Closed-form bounds for p-divinylbenzene in the Hubbard model

The molecule is C₁₀H₁₀, with the SMILES C=Cc1ccc(C=C)cc1. Its 10 carbons, numbered in that order, have one π orbital each, and the 10 bonds are 1–2–…–8, 9–10, 3–10 and 6–9. The Hamiltonian is H = −t Σ hᵢⱼ + U Σ nᵢ↑nᵢ↓, where hᵢⱼ = Σσ (c†ᵢσ cⱼσ + h.c.) hops along a bond. Here t = 1 and U = 4, so energies are in units of t.

We bracket E₀, the lowest energy of this finite lattice model with 10 π electrons, from the bond graph and its spectrum. Working figures are rounded, while bounds come from interval arithmetic.

Bounds are rounded outwards (lower ones down, upper ones up), and working figures to the nearest. Gaps and percentages come from the printed bounds, and a percentage after “at least” is rounded down.

The graph is bipartite, with the five atoms 1, 3, 5, 7 and 9 on one sublattice and five on the other, so by Lieb's theorem the ground state has spin 0. Its adjacency matrix A has no zero eigenvalues, and the eigenvalues are ±x, where y = x² solves y⁵ − 10y⁴ + 33y³ − 44y² + 24y − 4 = 0. So x = 2.2143, 1.6751, 1 (twice) and 0.5392. Dropping the repulsion gives E₀ ≥ −2Σx ≥ −12.858.

Langer and Mattis's bound splits H − 10 by spin, into two copies of Tσ + Σsᵢ(nᵢσ − ½), where Tσ is one spin's hopping and sᵢ = 2nᵢ,−σ − 1 = ±1 is conserved. With s the diagonal matrix of those signs, each is at least −½tr√(A² + 1 − (As + sA)). Changing sign on one sublattice reverses only the last term, so by concavity it can be dropped:
E₀ ≥ 10 − tr√(A² + 1) ≈ 10 − 2(2.4296 + 1.9509 + 2×1.4142 + 1.1361) = −6.6900, and the certified bound is E₀ ≥ −6.691.

Counting closed walks avoids the eigenvalues. From tr A² = 20, Jensen's inequality gives E₀ ≥ 10 − 10√(2 + 1) ≥ −7.321. The graph has 10 bonds, 12 two-bond paths, 14 three-bond paths, two three-armed stars and one 6-cycle, so tr A⁴ = 2×10 + 4×12 = 68 and tr A⁶ = 2×10 + 12×12 + 6×14 + 12×2 + 12×1 = 284. The Gauss rule with these moments of y = x² has nodes at the roots of 35y² − 185y + 132, 0.8503 and 4.4354, with weights 6.7931 and 3.2069. It can only overestimate √(y + 1), whose fourth derivative is negative, so E₀ ≥ −6.717, which recovers 96% of the 0.630 that Jensen lost.

For upper bounds, let the two spins fill the negative levels of −A with opposite staggered potentials ±Δ. At Δ = 1.6, with ω = √(x² + Δ²), each eigenvalue ±x contributes −x²/ω to the hopping energy and Δ/ω to the total staggered moment.

x | eigenvalues | ω | x²/ω | Δ/ω
2.2143 | 2 | 2.7319 | 1.7948 | 0.5857
1.6751 | 2 | 2.3165 | 1.2113 | 0.6907
1.0000 | 4 | 1.8868 | 0.5300 | 0.8480
0.5392 | 2 | 1.6884 | 0.1722 | 0.9476

The hopping energy is −8.4766, and the moment per atom is m = 0.78400. Each atom's double occupancy is (1 − mᵢ²)/4, and uneven moments only lower the total, so this spin-density wave's repulsion is at most 10(1 − m²) ≈ 3.8534, and E₀ ≤ −4.623. A self-consistent unrestricted determinant reaches −4.656, with |n↑ − n↓| = 0.87 (1, 8), 0.77 (2, 4, 5, 7, 9, 10) and 0.67 (3, 6) on the atoms in brackets.

A product of singlets puts the six-electron ground state on the hexagon {3, 4, 5, 6, 9, 10} (at most −3.6687) and the two-electron one on 1–2 and 7–8 (2 − √8 = −0.8284 each). The other two bonds average to zero, so E₀ ≤ −5.325.

With the product of singlets, −6.691 ≤ E₀ ≤ −5.325, a gap of 26% of that state's binding energy from separate atoms. A Lanczos vector over 63,504 determinants reaches −5.900, so at least 42% of that gap is on the upper side. Redoing the closed-form constructions at other U, with Δ retuned (to 0, the free determinant, for U ≤ 2), gives:

U | E₀ ≥ | ≤ spin-density wave | ≤ product of singlets | gap to the best of these
0.5 | −11.684 | −11.607 | −10.806 | 0.66%
1 | −10.656 | −10.357 | −9.724 | 2.9%
2 | −8.980 | −7.857 | −7.881 | 14%
8 | −4.273 | −2.447 | −2.992 | 43%
16 | −2.382 | −1.243 | −1.552 | 53%